²⁷Al in the p1/2–s1/2–d5/2 shell model with pairing and quadrupole forces, spin 5/2

²⁷Al is modelled as seven protons and eight neutrons outside an inert ¹²C core, in the finite basis of the orbits 0p1/2, 1s1/2 and 0d5/2 at ε = 0, 3.1 and 3.9 MeV. They interact only through isovector pairing of time-reversed states, with G = 1 MeV (so that a J = 0 pair in one orbit gains (j + ½)G), and the force −0.2 MeV·(r₁r₂/b²)² P₂(cos θ₁₂) between distinct nucleons, for oscillator orbitals of length b. Bound E, the lowest of the 164 levels with spin I = 5/2 and either parity.

Bounds are rounded outwards (lower ones down, upper ones up). Gaps come from the printed numbers.

Diagonal elements of the interaction V, in MeV:
p1/2–p1/2, J = 0, 1: −1.00, 0
p1/2–s1/2, J = 0, 1: 0, 0 (T = 0) and 0, 0 (T = 1)
p1/2–d5/2, J = 2, 3: 0, 0 (T = 0) and 0, 0 (T = 1)
s1/2–s1/2, J = 0, 1: −1.00, 0
s1/2–d5/2, J = 2, 3: 0.08, −0.40 (T = 0) and −0.08, 0.40 (T = 1)
d5/2–d5/2, J = 0…5: −3.56, −0.37, −0.06, 0.23, 0.28, −0.20
Between J = 0 pairs in p1/2, s1/2, d5/2, V ≈ [−1.00, −1.00, −1.73; −1.00, −1.00, −2.42; −1.73, −2.42, −3.56].

Average over all determinants of protons (p1/2)² (s1/2)² (d5/2)³, neutrons (p1/2)² (s1/2)² (d5/2)⁴. Pair counts times means of the unrounded V, isospin 0 then 1, are 3·0 + 3·(−1.000) for p1/2–p1/2, 3·0 + 3·(−1.000) for s1/2–s1/2, 7·(−0.200) + 21·0.200 for s1/2–d5/2 and 7·(−0.080) + 14·(−0.088) for d5/2–d5/2, with a mean of 0 for the other 44 pairs. With Σε = 39.7, this centroid, taken without regard to spin, is 34.71.

H is the sum over 105 pairs of V + (ε₁ + ε₂)/14, whose lowest eigenvalues, with their (J, T), are at least −5.404 (0⁺, 1), −0.237 (3⁺, 0), −0.174 (1⁺, 0) and −0.095 (0⁺, 1). So E ≥ 105·(−5.404) ≥ −567.42. By Sasaki's bound one pair state holds at most (15 − 1)/2 = 7 pairs, so filling the multiplets gives E ≥ 21·(−5.404) + 49·(−0.237) + 21·(−0.174) + 14·(−0.095) ≥ −130.09.

Minimizing ⟨H⟩ over two-body density matrices that obey necessary conditions gives a lower bound. Coupled to good angular momentum, the matrix has 30 entries, with ⟨I²⟩ = 35/4 (which fixes the spin only on average) and ⟨T²⟩ ≥ 3/4. D, Q and G require ⟨O†O⟩ ≥ 0 for O = aa, a†a† and a†a, and T1 and T2 require ⟨O†O + OO†⟩ ≥ 0 for a†a†a† and a†a†a, in blocks labelled by the rank, parity and isospin of O. Where a row's optimum clearly violates a block not yet imposed, one is named.
conditions | blocks, largest size | E ≥ | gap | violated eigenvalue | time
D | 16, 3 | −343.17 | 3994% | G(1⁺, 0): −13 | 20 ms
DQ | 32, 3 | −0.26 | 279% | G(1⁺, 0): −0.97 | 40 ms
DG | 36, 3 | 19.21 | 68% | Q(3⁺, 0): −0.23 | 30 ms
DQG | 52, 3 | 21.14 | 47% | T2(1/2⁺, 1/2): −0.10 | 50 ms
+T1 | 75, 8 | 21.14 | 47% | T2(1/2⁺, 1/2): −0.10 | 90 ms
+T2 | 102, 24 | 23.47 | 22% | – | 0.2 s
From above, diagonalization in the better parity sector (269 states, 60 ms) gives 25.48. So 23.47 ≤ E ≤ 25.48 MeV, with the lower bound from the +T2 row, whose own certificate isn't printed. Gaps to that upper bound are shares of 9.23 MeV, the trial state's gain below the centroid.

In the trial state, the DQG certificate's squares make up its gap of 4.34 MeV (G 67%, Q 33%). Of its 20 G blocks, these matter most. Listed, from unrounded values, are the lowest eigenvalue at the DQ optimum, the MeV lost if the block is dropped, its squares' value in the trial state, and the main transitions in its leading square.
block | eigenvalue | loss | value | transitions
(1⁺, 0) | −0.97 | 2.2 | 0.11 | 66% p1/2→p1/2, 23% s1/2→s1/2, 11% d5/2→d5/2
(3⁺, 0) | −0.55 | 2.1 | 1.35 | 42% d5/2→s1/2, 31% s1/2→d5/2, 27% d5/2→d5/2
(2⁺, 0) | −0.55 | 0.86 | 0.18 | 55% d5/2→s1/2, 45% s1/2→d5/2
(5⁺, 0) | −0.27 | 0.65 | 0.84 | 100% d5/2→d5/2
(2⁻, 0) | −0.28 | 0.19 | 0.07 | 94% d5/2→p1/2, 6% p1/2→d5/2
(3⁻, 0) | −0.28 | 0.18 | 0.09 | 94% d5/2→p1/2, 6% p1/2→d5/2
(1⁻, 0) | −0.51 | 0.17 | 0.01 | 90% s1/2→p1/2, 10% p1/2→s1/2
(0⁻, 0) | −0.51 | 0.10 | 0.002 | 92% s1/2→p1/2, 8% p1/2→s1/2

The orbits' occupations (uncertified), and the number of pairs in the fullest J = 0 isotriplet:
optimum | p1/2 | s1/2 | d5/2 | pairs
DQ | 3.62 | 2.70 | 8.68 | 8.06
DQG | 3.91 | 3.00 | 8.09 | 3.75
+T1 | 3.91 | 3.00 | 8.09 | 3.75
+T2 | 3.90 | 3.20 | 7.90 | 3.53
diagonalization | 3.93 | 3.10 | 7.97 | 3.28

The lowest level of each of these spins, with the same H, has these two lower bounds and upper bound:
I | DQG | +T2 | E ≤
1/2 | 20.63 | 22.34 | 26.04
3/2 | 20.81 | 22.73 | 27.77
5/2 | 21.14 | 23.47 | 25.48
7/2 | 21.64 | 24.57 | 29.18
9/2 | 22.35 | 26.03 | 29.38
11/2 | 23.64 | 27.83 | 31.59
13/2 | 25.55 | 29.97 | 31.58
These figures can't order I = 1/2, 3/2 or 7/2 against I = 5/2. Above the I = 5/2 level, I = 9/2 lies at 0.55 to 5.91, I = 13/2 lies at 4.49 to 8.11 and I = 11/2 lies at 2.35 to 8.12 MeV.